Onsager's bound for 200 line charges in a quartic trap

200 classical line charges (or point vortices) move in a plane, each of charge q = 1. A pair at distance r has the energy −qq′ ln r, and the trap gives each particle ρ⁴/4 − 4ρ²/2, where ρ is its distance from the centre. Enclose the lowest energy E₀.

Bounds are rounded outwards (lower ones down, upper ones up). Gaps come from the printed bounds.

Onsager's idea is to smear each charge over a disc of radius a. By Newton's theorem that can only lower the repulsions, and it adds the self-energy q²(1/8 − ½ ln a). The result is a charged fluid, whose energy is convex in its density, so it can't lie below the fluid's equilibrium.

Averaging over the disc takes ρ² to ρ² + (1/2)a² and ρ⁴ to ρ⁴ + 2a²ρ² + (1/3)a⁴. With a = 0.23 (the best in a scan by steps of 0.01), a disc in the well W = ρ⁴/4 − 4.0529ρ²/2 thus has the true trap energy minus 0.053366. In equilibrium Gauss's law puts the charge y = ρW′ = ρ⁴ − 4.0529ρ² within ρ, so the fluid runs from ρ = 2.0132 to R = 4.03894, where y = 200. Its energy ∫ (−y ln ρ + W) dy is the rise of 0.1875ρ⁸ − 2.36419ρ⁶ + 6.15975ρ⁴ between them, less 20000 ln R, which is −23259.89 with the unrounded edges and coefficients. Correcting 200 trap energies, and removing 200 self-energies of 0.85984, gives E₀ ≥ −23421.19. These other radii do worse:
a | coefficient of ρ²/2 | inner edge | outer edge | self-energy | lower bound
0.03 | −4.0009 | 2 | 4.035 | 1.8783 | −23574.6
0.13 | −4.0169 | 2.004 | 4.036 | 1.1451 | −23443.4
0.33 | −4.1089 | 2.027 | 4.043 | 0.6793 | −23439.3
0.43 | −4.1849 | 2.046 | 4.048 | 0.547 | −23486.4
0.63 | −4.3969 | 2.097 | 4.063 | 0.356 | −23653.3

The best of 86 numerical descents gives −23421.19 ≤ E₀ ≤ −23416.67. Its particles lie at these ρ:
fluid | crystal | 2a | median distance to the nearest particle
2.01–4.04 | 200 at 2.35–3.90 | 0.46 | 0.38

Overlapping discs account for 18.4% of the gap (uncertified, from unrounded values): 283 pairs within 0.46, the closest at 0.33. The rest is the smeared crystal's energy above the fluid's. Relative to Σq² = 200, the gap is 2.3%.